Raising a 2-RDM bound without knowing the answer: 8 electrons in 8 orbitals of Cr(NH₃)F₃⁻

Cr(NH₃)F₃⁻, tetrahedral at the metal. We keep 8 electrons in 8 localized ROHF/def2-SVP orbitals of the triplet, and freeze the other 54. Filled in the mean field: 1 = p(F6), 2 = p(F8), 3 = d(Cr). Half filled: 4 = d′(Cr), 5 = d′′(Cr). Empty: 6 = s(Cr), 7 = d′′′(Cr), 8 = dx²−y²(Cr).

H = Σ h_pq E_pq + ½ Σ (pq|rs)(E_pq E_rs − δ_qr E_ps), where E_pq = a_p†a_q + b_p†b_q, and a and b annihilate up and down electrons. Our bounds are for this finite model, defined by these rounded integrals, with h_pq = h_qp, (pq|rs) = (qp|rs) = (rs|pq) and all others zero. Repulsion integrals under 10 were replaced by their mean field. All energies are in millihartree.
h11 = −2727, h22 = −2727, h33 = −3497, h44 = −3525, h55 = −3510, h66 = −1794, h77 = −3421, h88 = −3385, h12 = −10, h13 = −5, h14 = −40, h15 = −99, h16 = −8, h17 = −158, h18 = −28, h23 = −5, h24 = 40, h25 = −99, h26 = −8, h27 = 158, h28 = −28, h35 = 11, h47 = 13, h56 = 1, h58 = −18, h68 = 143
(11|11) = 834, (11|22) = 179, (11|33) = 294, (11|44) = 303, (11|55) = 307, (11|66) = 257, (11|77) = 317, (11|88) = 295, (22|22) = 834, (22|33) = 294, (22|44) = 303, (22|55) = 307, (22|66) = 257, (22|77) = 317, (22|88) = 295, (33|33) = 772, (33|44) = 712, (33|55) = 709, (33|66) = 316, (33|77) = 703, (33|88) = 716, (44|44) = 784, (44|55) = 740, (44|66) = 315, (44|77) = 700, (44|88) = 705, (55|55) = 782, (55|66) = 315, (55|77) = 712, (55|88) = 695, (66|66) = 249, (66|77) = 313, (66|88) = 314, (77|77) = 733, (77|88) = 675, (88|88) = 734
(16|16) = 11, (17|17) = 17, (26|26) = 11, (27|27) = 17, (34|34) = 33, (35|35) = 33, (37|37) = 24, (38|38) = 18, (45|45) = 22, (47|47) = 29, (48|48) = 26, (57|57) = 23, (58|58) = 32, (68|68) = 11, (78|78) = 30
(11|14) = −14, (11|15) = −39, (11|16) = −53, (11|17) = −62, (11|18) = −16, (11|27) = −13, (11|48) = −10, (11|67) = 23, (11|78) = 11, (22|17) = 13, (22|24) = 14, (22|25) = −39, (22|26) = −53, (22|27) = 62, (22|28) = −16, (22|48) = 10, (22|67) = −23, (22|78) = −11, (33|14) = 14, (33|15) = 32, (33|16) = 16, (33|17) = 49, (33|18) = 11, (33|24) = −14, (33|25) = 32, (33|26) = 16, (33|27) = −49, (33|28) = 11, (33|68) = −37, (44|14) = 15, (44|15) = 36, (44|16) = 15, (44|17) = 47, (44|18) = 11, (44|24) = −15, (44|25) = 36, (44|26) = 15, (44|27) = −47, (44|28) = 11, (44|58) = 14, (44|68) = −37, (55|14) = 12, (55|15) = 38, (55|16) = 14, (55|17) = 48, (55|18) = 12, (55|24) = −12, (55|25) = 38, (55|26) = 14, (55|27) = −48, (55|28) = 12, (55|35) = −10, (55|47) = −11, (55|68) = −33, (77|14) = 12, (77|15) = 32, (77|16) = 12, (77|17) = 49, (77|18) = 11, (77|24) = −12, (77|25) = 32, (77|26) = 12, (77|27) = −49, (77|28) = 11, (77|35) = −22, (77|68) = −31, (88|14) = 13, (88|15) = 30, (88|16) = 15, (88|17) = 46, (88|18) = 11, (88|24) = −13, (88|25) = 30, (88|26) = 15, (88|27) = −46, (88|28) = 11, (88|68) = −39
(16|17) = 11, (26|27) = −11, (34|78) = 15

We want a good lower bound on the energy E of the lowest triplet, and will compare with a trial state only at the end. The variational 2-RDM (two-electron reduced density matrix) lower bound, or bootstrap, is a semidefinite program. Its unknowns are the one- and two-body moments (expectation values), and it minimizes ⟨H⟩ under conditions that the true state meets. The moments that it finds, the minimizer, need not be those of any state. They can be taken real, and averaged over spin rotations. For an open shell, averaging over rotations makes the program smaller but the bound weaker. We start with the sum rules ⟨N⟩ = 8, ⟨E_pq N⟩ = 8⟨E_pq⟩ and ⟨S²⟩ = 2, and with ⟨O†O⟩ ≥ 0 for every O that removes two electrons (the P condition), adds two (Q) or moves one (G). At each step we try further conditions, going on to larger ones, up to a limit, if none gains much. We shortlist them by their results, and from that list keep the cheapest that gains at least two thirds as much as the best.

For orbital 1, say, α1 = a1†a1, β1 = b1†b1, α1′ = 1 − α1, n1 = E11, m1 = 2 − n1, q1 = n1 − 1, S1 is its spin, and z1, s1 and d1 project on zero, single and double occupation. Numbers are computed in floating point unless they are called proved. Proved bounds are rounded outwards. Unproved energies and gains can be off by 1 in their last digit, as we round them so that they add up. Working uses the printed numbers, an expectation value given without working uses the unrounded moments, and a 0 may be a small number rounded.

Step 1. P, Q and G give −13508.114. We show a few of the moments, rounded, in units of 10⁻⁴.
moment | meaning | minimizer
m3 | holes in d(Cr) | 3615
q5 | excess electrons in d′′(Cr) | −3022
q4 | excess electrons in d′(Cr) | 2976
m3n8 | holes in d(Cr) times electrons in dx²−y²(Cr) | 3751
q4q5 | excess electrons in d′(Cr) times excess electrons in d′′(Cr) | −3199
m3n7 | holes in d(Cr) times electrons in d′′′(Cr) | 2373
S4·S5 | spin correlation of d′(Cr) and d′′(Cr) | 1623
S3·S4 | spin correlation of d(Cr) and d′(Cr) | 448
S5·S8 | spin correlation of d′′(Cr) and dx²−y²(Cr) | 433
E73² | a pair from d(Cr) to d′′′(Cr) | −3134
E53² | a pair from d(Cr) to d′′(Cr) | −2441
E84² | a pair from d′(Cr) to dx²−y²(Cr) | −2402

Erdahl's T2 condition is ⟨O†O + OO†⟩ ≥ 0 for any sum O of products of a creator followed by two annihilators. The three-body terms cancel. The negative eigenvalues of the whole T2 matrix, over spin orbitals, add up to −18546 in those units, with most weight on products of the orbitals 3†45 (7%), 5†38 (6%), 3†44 (5%) and 4†38 (5%).

To find the numbered tests, we scan thousands of simple inequalities at the minimizer, and pick a few that it breaks, favouring short ones with a large estimated gain.

(1) X = m3 − n8, or 2 less the electrons in d(Cr) and dx²−y²(Cr), takes integer values, so X² ≥ X.
⟨X⟩ = ⟨m3 − n8⟩ = 3615 − 2166 = 1449
⟨X²⟩ = ⟨m3 + n8 + 2 z3 + 2 d8 − 2 m3n8⟩ = 3615 + 2166 + 2(774) + 2(509) − 2(3751) = 845
⟨½X(X − 1)⟩ = ½(845) − ½(1449) = −302, which is impossible.

(2) An orbital that is empty or doubly occupied acts as a spin ½ (Anderson's pseudospin), which adding a pair flips. W = ¼[(n3 − 1)(n4 − 1) + (E34² + E43²)] is a product of the pseudospins of d(Cr) and d′(Cr). It is ¼ or −¾ if neither is singly occupied, and otherwise 0. So W ≤ ¼(1 − s4).
⟨¼(1 − s4) − W⟩ = ⟨¼ − ¼ q4 − ¼ s4 + ¼ m3q4 − ½ E43²⟩ = 2500 − ¼(2976) − ¼(6562) + ¼(−805) − ½(297) ≈ −234, which is impossible.

T2′ extends T2 by letting each of its two squares add its own single annihilators, on any of the same orbitals, to O. Braces limit O to some orbitals. Three sets in braces give the orbitals for each of O's three factors. Doublet or quartet limits O to that spin. We can ask that a few orbitals have a positive reduced density matrix, with only the electron numbers and spins that the other orbitals can complete. Its higher moments are new unknowns, shared with any other condition on those orbitals. The Brillouin conditions are ⟨[H, E_pq]⟩ = 0, which holds in any eigenstate.
A condition's cost is its number of Lagrange multipliers: one for an equation or inequality, and r(r + 1)/2 for each spin block with r rows, which makes 6304 for P, Q and G. Its least eigenvalue is that of its matrix at the current minimizer, in the moments' units, with a row for each distinct product of operators. Its gain is the rise in the bound when we add it and solve again. A density matrix has a row for each allowed state. Higher moments are chosen to make the least eigenvalue as large as possible, even where kept conditions share them.
To search for good orbitals for a type of condition, we estimate the gains of many choices, solve with up to three of the most promising, and list the best. Other candidates may just take the orbitals of a numbered test. In all we solve with 13 conditions, and list 9.
condition | cost | least eigenvalue | gain
(1) alone | 1 | – | 0.238
density matrix of {3,4} | 15 | −117 | 0.155
(1) for every choice of orbitals | 28 | – | 0.248
Brillouin conditions | 28 | – | 0.000
(2) for every choice of orbitals | 56 | – | 0.154
T2′ on {3,4} | 81 | −271 | 0.111
density matrix of {3,5,8} | 105 | −50 | 2.435
quartet T2 on {1,2,5,7}†{1,5,6}{2,5,6} | 300 | −2.7 | 0.032
T2 on {3,5}†{4,7}{3,5,8} | 378 | −666 | 1.265
Nothing comes from the Brillouin conditions, since P, Q and G are the same in any orbitals, so that no rotation of the minimizer can lower its energy. We keep the density matrix of {3,5,8}, and the bound rises to −13505.679.

Step 2. From here on we mostly pick moments that have changed a lot, or that a test below depends on.
moment | meaning | last minimizer | minimizer
q4 | excess electrons in d′(Cr) | 2976 | 3280
q5 | excess electrons in d′′(Cr) | −3022 | −3809
S3·S8 | spin correlation of d(Cr) and dx²−y²(Cr) | 114 | 463
S4·S8 | spin correlation of d′(Cr) and dx²−y²(Cr) | 331 | 430
E54² | a pair from d′(Cr) to d′′(Cr) | −32 | −959

T1 is like T2, but for products of three annihilators. The negative eigenvalues of T1 add up to −3425, led by 338 (14%), 448 (13%), 447 (12%) and 337 (12%). Those of T2 add up to −10747, led by 3†44 (8%), 4†38 (5%), 3†45 (4%) and 4†35 (3%).

(3) While dx²−y²(Cr) holds one electron, the other orbitals have spin ½ or 3/2, to make 1 in all. Then S8·S = ½(S² + S8² − (S − S8)²) is 1 or −½. So S8·S ≤ s8.
⟨S8·S⟩ = ⟨¾ s8 + S1·S8 + S2·S8 + S3·S8 + S4·S8 + S5·S8 + S6·S8 + S7·S8⟩ = ¾(1927) + (−7) + (−7) + 463 + 430 + 467 + (−9) + 144 ≈ 2926
⟨s8 − S8·S⟩ = 1927 − 2926 = −999, which is impossible.

(4) X = α4 + β4 + α8 − 1 takes integer values, so X(X − 1) ≥ 0.
⟨½X(X − 1)⟩ = ⟨1 − α4 − β4 − α8 + α4β4 + α4α8 + β4α8⟩ = 10000 − 6640 − 6640 − 1212 + 3486 + 597 + 310 = −99, which is impossible.

We solve with 13 conditions, and list 10.
condition | cost | least eigenvalue | gain
(3) alone | 1 | – | 1.245
(3) for every choice of orbitals | 8 | – | 2.003
Brillouin conditions | 28 | – | 0.001
(4) for every choice of orbitals | 56 | – | 0.037
T2 on {3,5}†{4,7}{3,5,8} | 378 | −220 | 0.290
density matrices of {3,4,5}, {3,4,7}, {3,4,8} and {4,5,7} | 420 | −43 | 1.705
T2′ on {4,7}†{4,7}{3,5,8} | 673 | −202 | 0.652
T2 on {3,5,7}†{4,7}{4,5,7,8} | 786 | −427 | 0.574
T1 on {5,7,8}{3,4,5,7}{3,4,5,8} | 796 | −310 | 2.954
quartet T2 on {1,3,4,5}†{1,5,6,8}{2,5,6,8} | 820 | −5.1 | 0.079
We keep (3) for every choice of orbitals, and the bound rises to −13503.676.

Step 3.
moment | meaning | last minimizer | minimizer
m3 | holes in d(Cr) | 3178 | 1801
s4 | d′(Cr) singly occupied | 6308 | 9193
s5 | d′′(Cr) singly occupied | 5826 | 8827
E43² | a pair from d(Cr) to d′(Cr) | 447 | 147
E83² | a pair from d(Cr) to dx²−y²(Cr) | −1193 | −2279

The negative eigenvalues of T1 add up to −2078, led by 338 (14%), 348 (11%), 448 (11%) and 447 (9%). Those of T2 add up to −6171, led by 3†44 (5%), 7†38 (5%), 4†38 (4%) and 7†48 (4%).

(5) This tests the amplitude for moving two electrons from d(Cr) and dx²−y²(Cr) to d′(Cr) and d′′′(Cr) with the T1 operators u = a4b4a7, v = a3b4a8, w = b3a4a8 and x = a3b3a7, writing (u,v) for ⟨u†v + vu†⟩.
(u,u) = ⟨α4β4α7 + α4′β4′α7′⟩ = ⟨1 − α4 − β4 − α7 + α4β4 + α4α7 + β4α7⟩ = 10000 − 5360 − 5360 − 474 + 764 + 211 + 233 = 14
(v,v) = ⟨α3β4α8 + α3′β4′α8′⟩ = ⟨α3′ − α3′β4 − α3′α8 + β4α8⟩ = 900 − 506 − 421 + 222 = 195
(w,w) = ⟨β3α4α8 + β3′α4′α8′⟩ = ⟨β3′ − β3′α4 − β3′α8 + α4α8⟩ = 900 − 506 − 391 + 324 = 327
(x,x) = ⟨α3β3α7 + α3′β3′α7′⟩ = ⟨α7 + α3′β3′ − α3′α7 − β3′α7⟩ = 474 + 430 − 353 − 373 = 178
(u,v) = ⟨a4†a7†a8a3⟩ = −148
(u,w) = ⟨−a7†b4†b3a8⟩ = 153
(u,x) = ⟨a4†b4†b3a3⟩ = 73
(v,w) = ⟨−a3†b4†b3a4⟩ = 123
(v,x) = ⟨a8†b4†b3a7⟩ = −108
(w,x) = ⟨−a4†a8†a7a3⟩ = 132
For O = 3u + 2v − 2w + x, (O,O) = 9(14) + 4(195) + 4(327) + 178 + 12(−148) − 12(153) + 6(73) − 8(123) + 4(−108) − 4(132) = −2726, which is impossible.

We solve with 12 conditions, and list 7.
condition | cost | least eigenvalue | gain
(5) with any coefficients | 10 | −156 | 0.571
T2′ on {2,5} | 81 | −2.6 | 0.010
density matrix of {3,5,7} | 105 | −8.2 | 0.482
T1 on {4,5,8}{3,4,7,8}{3,5,7,8} | 796 | −252 | 1.807
T2′ on {3,4,7,8}†{7,8}{3,7,8} | 898 | −175 | 0.909
density matrix of {3,4,7,8} | 943 | −6.0 | 2.122
T2 on {3,4,7,8}†{7,8}{3,4,7} | 1200 | −168 | 0.772
We keep T1 on {4,5,8}{3,4,7,8}{3,5,7,8}, and the bound rises to −13501.869.

Step 4.
moment | meaning | last minimizer | minimizer
d7 | d′′′(Cr) doubly occupied | 315 | 157
m1 | holes in p(F6) | 13 | 12
m3 | holes in d(Cr) | 1801 | 768
q4 | excess electrons in d′(Cr) | 721 | −65
E87² | a pair from d′′′(Cr) to dx²−y²(Cr) | 472 | 275

The negative eigenvalues of T1 add up to −608, led by 388 (10%), 337 (10%), 377 (5%) and 357 (5%). Those of T2 add up to −2880, led by 4†37 (5%), 7†47 (4%), 7†78 (3%) and 7†37 (3%).

(6) This tests the amplitude for moving a pair from d′′′(Cr) to dx²−y²(Cr) with the T1 operators u = a3a8b8, v = a3a7b7, w = a3a6b8 and x = a3b6a8.
(u,u) = ⟨α3α8β8 + α3′α8′β8′⟩ = ⟨α3′ − α3′α8 − α3′β8 + α8β8⟩ = 68
(v,v) = ⟨α3α7β7 + α3′α7′β7′⟩ = ⟨α3′ − α3′α7 − α3′β7 + α7β7⟩ = 166
(w,w) = ⟨α3α6β8 + α3′α6′β8′⟩ = ⟨α3′ − α3′α6 − α3′β8 + α6β8⟩ = 149
(x,x) = ⟨α3β6α8 + α3′β6′α8′⟩ = ⟨α3′ − α3′β6 − α3′α8 + β6α8⟩ = 153
(u,v) = ⟨a8†b8†b7a7⟩ = 138
(u,w) = ⟨−a8†a6α3′ + a8†a6β8⟩ = 30
(u,x) = ⟨b8†b6α3′ − b8†b6α8⟩ = −27
(v,w) = ⟨a6†b8†b7a7⟩ = −16
(v,x) = ⟨−a8†b6†b7a7⟩ = 16
(w,x) = ⟨−a6†b8†b6a8⟩ = −6
For O = 4u − 3v − w + x, (O,O) = 16(68) + 9(166) + 149 + 153 − 24(138) − 8(30) + 8(−27) + 6(−16) − 6(16) − 2(−6) = −1064, which is impossible.

(7) W = 2 S1·S5 + S1·S8 vanishes unless p(F6) has an unpaired electron. If only orbital 5 has one too, W ≥ −3/2, and if only 8 has, W ≥ −¾. If both have, W is ¾ in the quartet and −¾ ± ½√3 in the doublets. So, rounding down, W ≥ −(13/8) s1.
⟨(13/8) s1 + 2 S1·S5 + S1·S8⟩ = (13/8)(2) + 2(−6) + (−5) = −13.75, which is impossible.

We solve with 24 conditions, and list 12. From a long list like this one we also drop some at random, but never the best of all.
condition | cost | least eigenvalue | gain
T2′ on {2,5} | 81 | −2.6 | 0.010
density matrix of {1,5,8} | 105 | −0.28 | 0.021
T1 on {3,6,7,8} | 220 | −42 | 0.062
density matrices of {1,2,5}, {3,5,7}, {4,5,7} and {4,7,8} | 420 | −4.9 | 0.561
quartet T2 on {1,2,7}†{1,4,5,6}{2,4,5,6} | 465 | −3.4 | 0.070
T1 on {3,5,7,8}{3,5,7,8}{3,4,6,7,8} | 1514 | −54 | 0.242
T1 on {1,3,4,5,7,8} | 2695 | −53 | 0.257
T2′ on {3,5,7,8} | 2928 | −86 | 0.421
quartet T2 on {1,2,4,6}†{1,2,4,5,6,8}{2,4,5,6,7,8} | 3570 | −4.5 | 0.141
T2 on {3,4,5,7,8}†{3,7}{3,4,5,7,8} | 3870 | −86 | 0.545
T1 on {1,3,4,5,6,7,8} | 6958 | −56 | 0.389
T2 on {3,4,5,7,8}†{3,5,7,8}{3,4,5,7,8} | 8535 | −124 | 0.747
We keep the density matrices of {1,2,5}, {3,5,7}, {4,5,7} and {4,7,8}, and the bound rises to −13501.308.

Step 5.
moment | meaning | last minimizer | minimizer
q5 | excess electrons in d′′(Cr) | −451 | −249
s5 | d′′(Cr) singly occupied | 9510 | 9708
S2·S4 | spin correlation of p(F8) and d′(Cr) | −5 | −6
E85 | an electron from d′′(Cr) to dx²−y²(Cr) | 1038 | 1025
E87² | a pair from d′′′(Cr) to dx²−y²(Cr) | 275 | 227

The negative eigenvalues of T1 add up to −400, led by 337 (9%), 336 (4%), 455 (4%) and 146 (4%). Those of T2 add up to −1919, led by 7†78 (3%), 7†37 (3%), 4†37 (3%) and 7†47 (3%).

(8) The spin of p(F8) can't pair fully with d′(Cr) and d′′(Cr) at once. They have spin j ≤ 1, and its product with a spin ½ is at least −(j + 1)/2. So S2·(S4 + S5) ≥ −s2.
⟨s2 + S2·S4 + S2·S5⟩ = 2 + (−6) + (−1) = −5, which is impossible.

We solve with 11 conditions, and list 10.
condition | cost | least eigenvalue | gain
Brillouin conditions | 28 | – | 0.008
(8) for every choice of orbitals | 168 | – | 0.036
density matrices of {2,4,6,8} and {3,5,7,8} | 1886 | −1.0 | 0.321
T2 on {3,4,5,7,8}†{3,4,7,8}{3,5,7,8} | 7945 | −59 | 0.284
T2 on {3,4,5,7,8}†{3,5,7,8}{3,4,5,7,8} | 8535 | −63 | 0.291
T2′ on {4,5,6,7,8}†{6,7,8}{3,4,5,7,8} | 11983 | −53 | 0.265
quartet T2 on {1,2,4,6,7,8}†{1,3,4,5,6,7,8}{2,3,4,5,6,7,8} | 14196 | −5.6 | 0.156
all of T1 | 15792 | −29 | 0.312
T2′ on {3,4,5,6,7,8} | 30201 | −81 | 0.468
T2 on {1,3,4,5,6,7,8}†{6,7,8}{1,3,4,5,7,8} | 30765 | −51 | 0.324
We keep the density matrices of {2,4,6,8} and {3,5,7,8}, and the bound rises to −13500.987.

We stop here, as the conditions' gains have become small next to their total so far.

How much is still missing? The bound has risen by 7.127, while the sum of T2's negative eigenvalues, in units of 10⁻³, has gone from −1855 to −117. But that sum can't see what T2 itself misses, so a small one doesn't mean a small gap. To know, we need an upper bound.
A configuration lists the number of electrons in each orbital. The upper bound comes from a trial state, here the lowest triplet eigenvector, at −13500.374. Its main configurations, with their weights rounded down, are 22211000 96.8%, 22011002 0.96%, 22011020 0.95%, 22210001 0.67%, 22110020 0.10%, 22101011 0.10%. So the gap was 7.740 and is now 0.613, with 92% of it closed.

These five additions cost 3215. Leaving out each addition in turn would lose 0.000, 0.145, 0.747, 0.143 and 0.321. So the density matrix of {3,5,8} could now be dropped. For comparison, P, Q and G would leave 2.270 with all of T1 at a cost of 15792, or 0.985 with all of T2′ at a cost of 164856.

For the member of the multiplet with Sz = S, which S₊ annihilates, instead of the average over rotations, P, Q and G alone would cost 18200 and leave an energy gap of 0.494.

For the conditions that we kept, the Lagrange multipliers write H as a constant plus terms with nonnegative expectation values (a sum-of-squares certificate, too long to print). Rounding them and the trial state, checking in exact arithmetic and rounding the result outwards proves −13500.988 ≤ E ≤ −13500.374.
Evaluating the certificate in the trial state shows where the remaining gap is, rounded so as to add up: 0.042 in P, 0.079 in Q, 0.259 in G, 0.001 in the density matrix of {3,5,8}, 0.021 in (3) for every choice of orbitals, 0.108 in T1 on {4,5,8}{3,4,7,8}{3,5,7,8}, 0.039 in the density matrices of {1,2,5}, {3,5,7}, {4,5,7} and {4,7,8} and 0.064 in the density matrices of {2,4,6,8} and {3,5,7,8}.